Stability against breakup of charges (−1, −2, +5, −2) of masses (2, 2, 1.5, 1) in a plane

Four point charges move in a continuous plane, with H = Σ pᵢ²/2mᵢ + Σᵢ<ⱼ qᵢqⱼ/rᵢⱼ and ħ = 1. Particles 1 to 4 have charges −1, −2, +5, −2 and masses 2, 2, 1.5, 1. E is the bottom of the spectrum, at zero total momentum. Labels such as 13 name groups of particles. Is there a bound state, and by how much?

All bounds are rounded outwards (lower ones down, upper ones up). Percentages come from the printed numbers and, except the first trial function's, are rounded down.

By the HVZ theorem the continuum starts at the lowest breakup into two fragments. A trial energy proves binding only against lower bounds on those. A fragment with no attraction counts as 0, and a pair with attraction −g/r and ν = 1/mᵢ + 1/mⱼ has −2g²/ν. Triples are bounded below by a verified local energy (Barta) or by their pairs. Upper bounds come from Gaussians or from their own breakups. Rounded outwards:
13: g = 5, ν = 7/6, energy [−42.858, −42.857]
23: g = 10, ν = 7/6, energy [−171.429, −171.428]
34: g = 10, ν = 5/3, energy −120
123: [−195.920, −195.259], at least 13% below its pair 23
134: [−144.422, −144.036], at least 20% below its pair 34
234: [−237.485, −236.481], at least 37% below its pair 23

The breakups are:
fragments | their charges | energy
234 + 1 | +1, −1 | [−237.485, −236.481]
123 + 4 | +2, −2 | [−195.920, −195.259]
14 + 23 | −3, +3 | [−171.429, −171.428]
134 + 2 | +2, −2 | [−144.422, −144.036]
12 + 34 | −3, +3 | −120
13 + 24 | +4, −4 | [−42.858, −42.857]
124 + 3 | −5, +5 | 0
The lowest is 234 + 1. If the lowest breakup has oppositely charged fragments, their 1/r tail binds them. Here every breakup is of that type. So the system is bound whatever a trial function gives.

A first trial function is exp(−Σ aᵢⱼrᵢⱼ²), with a₁₃ = 1.7, a₂₃ = 110, a₃₄ = 29 and the rest zero. Its kinetic energy is Σaν ≈ (1.7 × 7/6 + 110 × 7/6 + 29 × 5/3) ≈ 178.7. Each ⟨1/r⟩ is √(2π/Ω), where Ω is the pair's resistance in a network of conductances aᵢⱼ: Ω₁₂ = 0.5973, Ω₁₃ = 0.5882, Ω₁₄ = 0.6227, Ω₂₃ = 0.009091, Ω₂₄ = 0.04357, Ω₃₄ = 0.03448. The potential energy is 2 × 3.243 − 5 × 3.268 + 2 × 3.177 − 10 × 26.29 + 4 × 12.01 − 10 × 13.50 ≈ −353.4. The total, about −174.7, is 26% short of −237.485.

Sums of such Gaussians, with every aᵢⱼ locally optimized as a random search adds terms, under a growing cap on their widths, give in ball arithmetic the upper bounds U. Margins are relative, and rounded down.
Gaussians | U | margin below −237.485 | below −236.481 (no proof) | seconds
1 | −180.0 | −24.3% | −23.9% | 0.03
3 | −223.6 | −5.85% | −5.45% | 0.09
8 | −237.0 | −0.205% | 0.219% | 0.3
20 | −241.559 | 1.71% | 2.14% | 1.1
60 | −242.884 | 2.27% | 2.70% | 3.1
200 | −243.020 | 2.33% | 2.76% | 13

U first passes −237.485 with 20 Gaussians. The system is bound, by at least 5.53. A separate splitting of H into triples gives E ≥ −248.62, so the binding energy is at most 12.2.

In the last trial state (⟨1/r⟩ is rounded so as to raise the energy, and ⟨r⟩ is uncertified):
pairs | qᵢqⱼ | ⟨1/r⟩ | ⟨r⟩ | ⟨r⟩ of the pair alone
12 | +2 | 9.1345 | 0.208 | –
13 | −5 | 10.799 | 0.203 | 0.117
14 | +2 | 7.5842 | 0.232 | –
23 | −10 | 32.466 | 0.0629 | 0.0583
24 | +4 | 13.937 | 0.121 | –
34 | −10 | 19.655 | 0.106 | 0.0833